A Delsarte–Yudin test of the axes through an eigenspace embedding of the point graph of a generalized quadrangle of order (2, 2) as a ground state of 1/(r² + 2) on ℝP⁸

N = 15 undirected axes in ℝ⁹ act as classical particles. Two at an angle θ have the distance r = sin θ. The energy E sums 1/(r² + 2) over all 105 pairs, and E₀ is its minimum. The candidate is the axes through the vertices of the point graph of a generalized quadrangle of order (2, 2), which is distance-regular with intersection array {6, 4; 1, 3}, projected on the eigenspace 1 of its adjacency matrix and normalized.

Bounds are rounded outwards (lower ones down, upper ones up). Unlike other decimals, differences from a bound (also as percentages) use its printed value.

A vertex has 6, 8 others at graph distances 1, 2. The eigenvalue equation for the inner products t_i at distance i reads 6t₁ = 1, 1 + t₁ + 4t₂ = t₁, so they are 1/6, −1/4. Their squares sum to 5/3 over all vertices, which confirms the dimension 15/(5/3) = 9. For axes these inner products are squared.

With t = cos²θ, a pair has f(t) = 1/(3 − t). The zonal polynomials of ℝP⁸ are P₁ = (9t − 1)/8, P₂ = (143t² − 66t + 3)/80, P₃ = (221t³ − 195t² + 39t − 1)/64, … Decimals are calculated from unrounded values, and then rounded.
t | partners n | f | P₁ | P₂ | P₃
1/36 | 6 | 36/107 | −3/32 | 331/20736 | −2911/2985984
1/16 | 8 | 16/47 | −7/128 | −29/4096 | 2989/262144
So E/N = ½ Σ n f = 11924/5029. The candidate's structure factors S_k = 1 + Σ n P_k are S₁ = 0, S₂ = 14365/13824, S₃ = 1.0854, so it's a 1-design. Any configuration's S_k are sums of squares, and for h = Σ c_k P_k,
2E/N = 15c₀ − h(1) + Σ n (f − h) + Σ_(k≥1) c_k S_k.
A bound needs h ≤ f and c₁, c₂, … ≥ 0.

Interpolating f at its own 1/36, 1/36, 1/16, 1/16 gives Newton coefficients 36/107, 1296/11449, 20736/538103, 0.013118425, and h = 0.346952855 + 0.116631624 P₁ + 0.0271674133 P₂ + 0.0037990009 P₃. It proves E₀/N ≥ 2.35487, and misses the candidate by (c₂S₂ + c₃S₃)/2 ≈ 0.0162.

With S₁ = 0 the 14 partners have the mean t = 1/21, so Jensen's inequality suggests a tangent there. At t = 1/21, f = 21/62 and f′ = 441/3844, so the tangent is h = 665/1922 + (98/961) P₁. The slack f − h = (441/3844)(t − 1/21)²/(3 − t) is nonnegative on [0, 1). Hence E₀/N ≥ (15c₀ − h(1))/2 = (15 × 665/1922 − 861/1922)/2, and
2.3709677 ≤ E₀/N ≤ 2.3710480.

These bounds differ by 8.03×10⁻⁵, which is 0.14% of the 0.0578 saved over random positions. Of the slack, 56.9% comes from t = 1/36 and 43.1% from t = 1/16. The best of 100 numerical descents has the candidate's energy, to 0.01% of the gap, so its optimality is left open here.